Zero-point isotope shift between ⁴⁰Ca¹²⁷I and ⁴⁴Ca¹²⁷I

The ²Σ⁺ state of ⁴⁰Ca¹²⁷I, not rotating and with electron spin ignored, is modelled in cm⁻¹ on the whole line by

H = −0.671155 d²/dx² + V, V = 19390y² − 400y³ + 900y⁴ − 400y⁵, y = 1 − e⁻ˣ < 1.

Here x = 1.1(r − 2.892) for a bond length r in Å, and the reduced mass 30.392 u gives the kinetic coefficient K = 0.671155. V was fitted to CCSD(T)/def2-TZVPP energies from 2.59 to 3.21 Å (rms error 0.6 cm⁻¹ about its unrounded minimum) and made to keep a single well outside that range; the rounded numbers define H.

For ⁴⁴Ca¹²⁷I (reduced mass 32.6475 u) V is the same and K = 0.624787. With E(K) the lowest eigenvalue, bound Δ = E(0.671155) − E(0.624787), and the rms spread of r in ⁴⁰Ca¹²⁷I. All claims are about this model, not about experiment.

Bounds, including derived ones and any figure marked "at least", are rounded outwards (lower ones down, upper ones up). Percentages of Δ come from the printed bounds, and ⟨V⟩ is the printed upper bound less the kinetic energy.

Sturm's theorem gives V ≥ 19342(y − 2×10⁻⁵)² − 0.003, a Morse curve, so at each K used below

E(K) ≥ 0.99998√(19342K) − K/4 − 0.003.

This is 113.763 for ⁴⁰Ca¹²⁷I and 109.768 for ⁴⁴Ca¹²⁷I. The state exp(−px − be⁻ˣ) has kinetic energy Kp/2. For ⁴⁰Ca¹²⁷I, p = 169.48 and b = 170 give 56.873675 and ⟨V⟩ ≈ 57.055868, so E ≤ 113.929543, with energy variance 0.03558. For ⁴⁴Ca¹²⁷I, p = 175.68 and b = 176.2 give 54.881290 and ⟨V⟩ ≈ 55.047329, so E ≤ 109.928619, with energy variance 0.03120. From V ≥ 19300y², the next levels are at least 339.9 and 328. Temple's inequality subtracts 0.03558/225.97 and 0.03120/218.07, leaving the lower bounds 113.929385 and 109.928475.

Subtracting gives 3.83 ≤ Δ ≤ 4.17 with the Morse bound. But H is linear in K, so E(K) is concave, and the slope Δ/0.046368 lies between those of chords reaching a distance h further out on either side, to fictitious masses. Errors in E are then multiplied by 0.046368/h, while curvature costs more as h grows. With h = 0.09, the Morse formula gives E(0.761155) ≥ 121.139 and E(0.534787) ≥ 101.565, so

(121.139 − 113.929543)/0.09 ≤ Δ/0.046368 ≤ (109.928619 − 101.565)/0.09, or 3.71 ≤ Δ ≤ 4.31.

The table repeats this with three grades of bound on E, each also calculated at the fictitious masses. The last multiplies the trial state by a sextic in y (5 ms per mass), which gives [113.9294850, 113.9294851] and [109.9285663, 109.9285664] for the two real ones.

Δ from | Morse | Temple | Temple, 7 functions
subtraction | [3.83, 4.17] | [4.00076, 4.00107] | [4.0009186, 4.0009188]
h = 0.3 | [3.5, 4.8] | [3.5, 4.8] | [3.5, 4.8]
h = 0.09 | [3.71, 4.31] | [3.80, 4.24] | [3.80, 4.24]
h = 0.02 | [3.50, 4.48] | [3.90, 4.11] | [3.90, 4.11]
h = 0.006 | [2.6, 5.4] | [3.92, 4.09] | [3.92, 4.09]
h = 0.001 | [−4, 12] | [3.92, 4.09] | [3.92, 4.08]

With the Morse bound, subtraction (8.5% of Δ) beats the best chords (15%, at h = 0.09). With Temple's, subtraction (0.0077% of Δ) beats the best chords (4.2%, at h = 0.006). With 7 functions, subtraction (5.0×10⁻⁶% of Δ) beats the best chords (4.0%, at h = 0.001). The table's best ends give 4.0009186 ≤ Δ ≤ 4.0009188 cm⁻¹. The harmonic rule √19390·(√0.671155 − √0.624787) = 4.01115 is too high by at least 0.010; less the Morse term 0.046368/4 it is 3.99956, too low by at least 0.0013.

The slope dE/dK is ⟨−d²/dx²⟩. Chords to K = 0.671155 ± 0.0007, with 11 functions, put it between 84.743 and 84.788, so Heisenberg's inequality gives Var x ≥ 1/(4·84.788). In the other direction, the sum rule Σₙ(Eₙ − E₀)|x₀ₙ|² = 0.671155 gives Var x ≤ 0.671155/(E₁ − E₀). From V ≥ 19300y², E₂ ≥ 564, and Lehmann's method with 10 functions proves E₁ − E₀ ≥ 226.862. Dividing by the scale 1.1 Å⁻¹, the rms spread of r in ⁴⁰Ca¹²⁷I lies in [4.9363, 4.9447] pm. A grid solution has 4.9409 pm, with 0.31% of the sum rule beyond n = 1 (both uncertified). The harmonic value 4.93064 pm is too low by at least 0.0056 pm.

Gaps and ratios use the printed bounds unless stated. Intermediate decimals and uncertified values are each rounded from full precision.